Moment hierarchy for the spin-3/2 Heisenberg model on the frustrated bilayer square lattice, J = (0.5, −1, 1)

Spins 3/2 sit on the infinite frustrated bilayer square lattice. Its 2D cell has two sites (A1, A2), and A1(1,0) is A1 shifted by (1,0) cells. Each cell's nine bonds form three symmetry classes:
class 1, J₁ = 0.5: A1–A1(1,0), A1–A1(0,1), A2–A2(1,0), A2–A2(0,1) (in a layer, making separate nets)
class 2, J₂ = −1: A1–A2 (rungs, making dimers)
class 3, J₃ = 1: A1–A2(1,0), A1–A2(−1,0), A1–A2(0,1), A1–A2(0,−1) (diagonals between the layers, making separate nets)
H = Σ J Sᵢ·Sⱼ counts each bond once, with ħ = 1. Bound the ground-state energy per site, e.

Bounds and proved ranges are rounded outwards (lower ends down, upper ends up), and a tiny safety margin can shift even round values. Gaps and percentages come from the printed numbers.

Let c₁, c₂, c₃ be the means of ⟨S·S⟩ over each class. Then e = c₁ − 0.5 c₂ + 2c₃. Squares give a first bound. Their four-spin terms cancel by S×S = iS, and an unbonded pair is given its extreme S·S.
Let S be A1's spin, and L₁ the sum over A1(1,0), A1(−1,0), A1(0,1), A1(0,−1), L₂ the spin of A2 and L₃ the sum over A2(1,0), A2(−1,0), A2(0,1), A2(0,−1). For U = 10.77 S + 0.79 L₁ − 1.5 L₂ + 1.34 L₃ + iS×(−0.53 L₁ + L₂ − 0.89 L₃) and V = −16.16 + S·(−0.53 L₁ + L₂ − 0.89 L₃),
  0 ≤ U†·U + V² = 696.118975 + 44.4441 S·L₁ − 90.17 S·L₂ + 73.6217 S·L₃ + 1.677475 L₁² − 6.345 L₁·L₂ + 5.65495 L₁·L₃ + 6L₂² − 10.695 L₂·L₃ + 4.765975 L₃².
On average S·L₁ = 4c₁, S·L₂ = c₂, S·L₃ = 4c₃, L₁² ≤ 42, L₁·L₂ = 4c₃, L₁·L₃ ≤ 27 + 4c₂, L₂² = 3.75, L₂·L₃ = 4c₁ and L₃² ≤ 42, so 134.9964 c₁ − 67.5502 c₂ + 269.1068 c₃ ≥ −1141.927525.
Multiplying by 0.007408 gives e ≥ −8.4594 + R, with the remainder R = −0.00006 c₁ + 0.00042 c₂ + 0.00646 c₃ (rounded away from zero). Since c₁ ≤ 9/4, c₂ ≥ −15/4 and c₃ ≥ −15/4, R ≥ −0.02594. So e ≥ −8.4854.

Any state bounds e from above. These repeat a unit along the given cell vectors, perhaps with commuting or disjoint gates on top, so that interval arithmetic can evaluate them on the infinite lattice.
optimized unit | repeated by | e ≤
four unentangled spins | (1,1) (1,−1) | −7.875 + 10⁻⁶
four spins with 18 commuting gates exp(−iθSᶻSᶻ), one a bond, in local axes | (1,1) (1,−1) | −8.1872
one 8-site cluster | (2,0) (0,2) | −8.0436
one 8-site cluster joined by four 2-site gates | (2,0) (0,2) | −8.1056

The matrix ⟨P†Q⟩ over any list of operators is positive semidefinite in every state. A ground state averaged over symmetries keeps its energy, so entries can be equated under translations and 16 point operations, and many vanish or coincide by spin symmetries and time reversal. Optimizing over the remaining entries, or moments, is a semidefinite program, whose dual certificate is verified in interval arithmetic. The list is centred on A1, with 1 included, and reach is the sum of an operator's sites' distances from the centre, in bonds. For example, with A1, A1(1,0), A2 as sites 0 to 2, the matrix's real part, summed over components, includes
P \ Q | S₀ | S₁ | S₂ | iS₀×S₁ | iS₀×S₂
S₀ | 15/4 | c₁ | c₂ | −c₁ | −c₂
S₁ | c₁ | 15/4 | c₃ | c₁ | 0
S₂ | c₂ | c₃ | 15/4 | 0 | c₂
iS₀×S₁ | −c₁ | c₁ | 0 | 225/16 − c₁ − ⟨(S₀·S₁)²⟩ | (15/4)c₃ − Re⟨(S₀·S₁)(S₀·S₂)⟩
iS₀×S₂ | −c₂ | 0 | c₂ | (15/4)c₃ − Re⟨(S₀·S₁)(S₀·S₂)⟩ | 225/16 − c₂ − ⟨(S₀·S₂)²⟩

rung | operators added (how many) | moments | e ≥ | relative gap to −8.1872 | uncertified c₁, c₂, c₃ | seconds
1 | Sᵢ to reach 1 (10) | 7 | −13.1251 | 60% | −3.75, 3.75, −3.75 | <0.1
2 | Sᵢ to reach 3 (50) | 31 | −13.1251 | 60% | −3.75, 3.75, −3.75 | <0.1
3 | Sᵢ·Sⱼ on bonds to reach 6 (169) | 270 | −13.1251 | 60% | −3.75, 3.75, −3.75 | 0.4
4 | Sᵢ×Sⱼ on bonds to reach 4 (77) | 442 | −8.3796 | 2.4% | −2.35, 2.24, −2.46 | 0.9
5 | rank-2 SᵢSⱼ on bonds to reach 4 (77) | 442 | −8.3765 | 2.3% | −2.35, 2.24, −2.46 | 0.8
6 | products of spins two steps apart to reach 2 (120) | 1026 | −8.3264 | 1.7% | −2.33, 2.24, −2.44 | 2
7 | three-spin products to reach 2 (144) | 1377 | −8.3242 | 1.7% | −2.33, 2.24, −2.44 | 4
8 | Sᵢ to reach 6 (170); Sᵢ·Sⱼ on bonds to reach 8 (297); Sᵢ×Sⱼ on bonds to reach 6 (169); rank-2 SᵢSⱼ on bonds to reach 10 (461); products of spins two steps apart to reach 3 (168) | 5710 | −8.2863 | 1.2% | −2.32, 2.24, −2.42 | 120
Rank 2 is the symmetric traceless part of the tensor product, and pairs two steps apart get all three products. Three-spin products live on connected triples, as Sᵢ(Sⱼ·Sₖ) and Sᵢ·(Sⱼ×Sₖ). The levels of a bond require −c₂ ≥ −2.25, but rungs 1, 2 and 3 have −3.75, −3.75 and −3.75. Rung 4 has −2.24.

Starting from rung 7's −8.3242, each group of operators is either dropped or extended by one shell, and the extensions' gains were used to choose rung 8:
operators | e ≥ if dropped | next reach (how many) | moments | e ≥ if extended
Sᵢ | −8.4177 | 4 (82) | 1761 | −8.2999
Sᵢ·Sⱼ on bonds | −8.3302 | 7 (281) | 1683 | −8.3240
Sᵢ×Sⱼ on bonds | −8.3607 | 5 (157) | 1833 | −8.3009
rank-2 SᵢSⱼ on bonds | −8.3242 | 5 (157) | 1833 | −8.3241
products of spins two steps apart | −8.3383 | 3 (168) | 1398 | −8.3240
three-spin products | −8.3264 | not run | – | –
Dropping Sᵢ costs most, 0.0935 or 68% of that rung's gap. Of the extensions that were run, that of Sᵢ gains most, 0.0243 or 18% of that rung's gap. Adding Sᵢ×Sⱼ on bonds gained 4.7455 at first, but only 0.0365 of that is lost by dropping them now.

Rung 8 raises the −8.4854 worked out above to −8.2863, with a separate certificate that isn't printed. So −8.2863 ≤ e ≤ −8.1872, which is 0.3122 to 0.4113 below the unentangled state's −7.875. Quantum Monte Carlo on 968 sites at temperature 1/20 gives an uncertified −8.2601 ± 0.0019, 26% of the way from the lower bound to the upper. Minimizing and maximizing a mean under rung 7 and e ≤ −8.1872 bounds it too.
symmetry-averaged mean | rung 8, uncertified | best trial state | proved range
c₁ | −2.320 | −2.289 | −2.448 to −2.135
c₂ | 2.237 | 2.237 | ≥ 2.100
c₃ | −2.424 | −2.390 | −2.501 to −2.312
S·S on A1–A1(1,1) (2 steps) | 2.176 | not run | ≥ 2.019
S·S on A1–A2(1,1) (2 steps) | 2.170 | not run | ≥ 2.001
S·S on A1–A1(2,1) (3 steps) | −2.123 | not run | −2.375 to −1.820
S·S on A1–A2(2,1) (3 steps) | −2.124 | not run | not run
S·S on A1–A1(2,2) (4 steps) | 2.095 | not run | not run

At other values of J₃, rung 7 and a state with commuting gates, its repeating unit and angles chosen afresh for each row, give these bounds, beside the rung's uncertified means:
J₃ | e ≥ | e ≤ | relative gap | c₁ | c₂ | c₃ | S·S on A1–A1(1,1)
0.25 | −4.7219 | −4.6535 | 1.5% | −2.43 | 2.24 | −2.35 | 2.19
0.5 | −5.9074 | −5.8163 | 1.6% | −2.39 | 2.25 | −2.39 | 2.19
0.75 | −7.1102 | −6.9963 | 1.6% | −2.36 | 2.25 | −2.42 | 2.19
1.25 | −9.5458 | −9.3852 | 1.7% | −2.31 | 2.23 | −2.45 | 2.19
1.5 | −10.7731 | −10.5882 | 1.7% | −2.29 | 2.21 | −2.46 | 2.19
2 | −13.2399 | −13.0043 | 1.8% | −2.25 | 2.19 | −2.47 | 2.18